Is there a gap in a four-state chain with the moves 02 ↔ 11, 03 ↔ 12, 22 ↔ 31 and 23 ↔ 32?

Each site of an infinite chain has the states |0⟩, |1⟩, |2⟩, |3⟩, and H = Σhᵢ, where hᵢ acts on 2 consecutive sites as P₁ + P₂ + P₃ + P₄ + P₅, with orthogonal projectors on
P₁: |02⟩ − 3|11⟩
P₂: |03⟩ − |12⟩
P₃: |22⟩ − 2|31⟩
P₄: 3|23⟩ − |32⟩
P₅: the span of |10⟩, |21⟩, |30⟩
Bound Δ, the infimum of the positive spectrum over all finite defects and domain walls between zero-energy states.

All bounds are rounded outwards (lower ones down, upper ones up). The percentage width comes from the printed bounds.

The moves conserve the count N(1) + 2N(2) + 3N(3). Up to period 3, the repeating patterns on which no term acts are 0 and 3.

Upper bounds. H maps a finite defect in such patterns only to other shapes and positions of it, and any positive level among these is at least Δ (z is the Bloch phase per step, tried at ±1). A search of hundreds of defects for low levels gave these examples:
- …333 2 333… only hops, in steps of 1. On it 10H = 10 − 3z − 3z⁻¹. At z = 1 this is 2/5.
- …000 3 000… and …000 12 000… form a closed class, which stays in place. On it 2H = [[3,−1], [−1,1]]. Here the lowest level is (2 − √2)/2 ≤ 0.2929.
- …000 2 000… and …000 11 000… form a closed class, which stays in place. On it 10H = [[1,−3], [−3,19]]. Here the lowest level is (10 − 3√10)/10 ≤ 0.0513168.

On 3 sites, h₁+h₂ splits the strings on which it acts into connected classes. Those with the lowest nonzero levels are:
020 110 (and 2 more with this spectrum): [[1,−3], [−3,19]]/10, characteristic polynomial 10x² − 20x + 1, eigenvalues (10 − 3√10)/10, (10 + 3√10)/10
022 031 103 112 121: [[3,−4,0,−3,0], [−4,13,0,0,−5], [0,0,15,−5,0], [−3,0,−5,14,0], [0,−5,0,0,15]]/10, characteristic polynomial (x − 2)(200x⁴ − 800x³ + 1026x² − 452x + 27), eigenvalues 0.0704, 0.924, 1.08, 1.93, …
030 120 (and 1 more with this spectrum): [[3,−1], [−1,1]]/2, characteristic polynomial 2x² − 4x + 1, eigenvalues (2 − √2)/2, (2 + √2)/2
033 123 132: [[5,−5,0], [−5,14,−3], [0,−3,1]]/10, characteristic polynomial x(20x² − 40x + 11), eigenvalues 0, (10 − 3√5)/10, (10 + 3√5)/10
220 310: [[1,−2], [−2,9]]/5, characteristic polynomial 5x² − 10x + 1, eigenvalues (5 − 2√5)/5, (5 + 2√5)/5
222 231 303 312 321: [[4,−4,0,−4,0], [−4,17,0,0,−3], [0,0,15,−5,0], [−4,0,−5,13,0], [0,−3,0,0,11]]/10, characteristic polynomial (x − 2)(500x⁴ − 2000x³ + 2620x² − 1240x + 121), eigenvalues 0.130, 0.949, 1.05, 1.87, …

Lower bounds. Let εₘ be the least nonzero level of m consecutive terms with open ends. Terms more than 1 apart commute, so their products are ≥ 0, and ‖h‖ ≤ 1. Squaring the block and adding its translates, as Knabe did, then gives Δ ≥ (mεₘ − 1)/(m − 1), which no length below makes positive. More flexibly, a semidefinite program makes Σᵢⱼhᵢhⱼ/(m − |i − j|) − γΣhᵢ/m + Y⊗1 − 1⊗Y ≥ 0 on the block, where Y acts on the excited states of m − 1 terms, within each class of strings that they connect. Over all translates Y cancels and only distant products are missing, so H² ≥ γH and Δ ≥ γ.
m | largest matrix | εₘ ≥ | in the class of | unknowns in Y | γ | seconds
2 | 5 | 0.0513 | 020 | 7 | fails (≈ −0.78) | 0.05
3 | 16 | 0.0513 | 0020 | 97 | 0.0456 | 0.4
4 | 50 | 0.0513 | 00020 | 987 | 0.0513166 | 2
5 | 159 | 0.0513 | 000020 | – | not run | 0.5

What mattered at m = 4. Each version of that inequality is limited by a worst block state (uncertified), whose products at distance 0, 1, … add up to about the best γ, in units of its energy. With Y = 0 it has 36, 43, 14, 7% of its energy on successive terms (averaged over degenerate states), whereas Y forces equal shares.
version | % of its energy in the leading parts of h | products by distance | γ
Y = 0 | P₅: 50, P₁: 32, P₄: 18 | 1.000, −1.265, ≈0, ≈0 | none
no products beyond distance 1 | P₁: 51, P₅: 49 | 1.000, −1.302 | none
full | P₁: 50, P₅: 50 | 1.0000, −0.9487, ≈0, ≈0 | 0.0513166

So 0.0513166 ≤ Δ ≤ 0.0513168, a width of under 0.001% of the upper bound.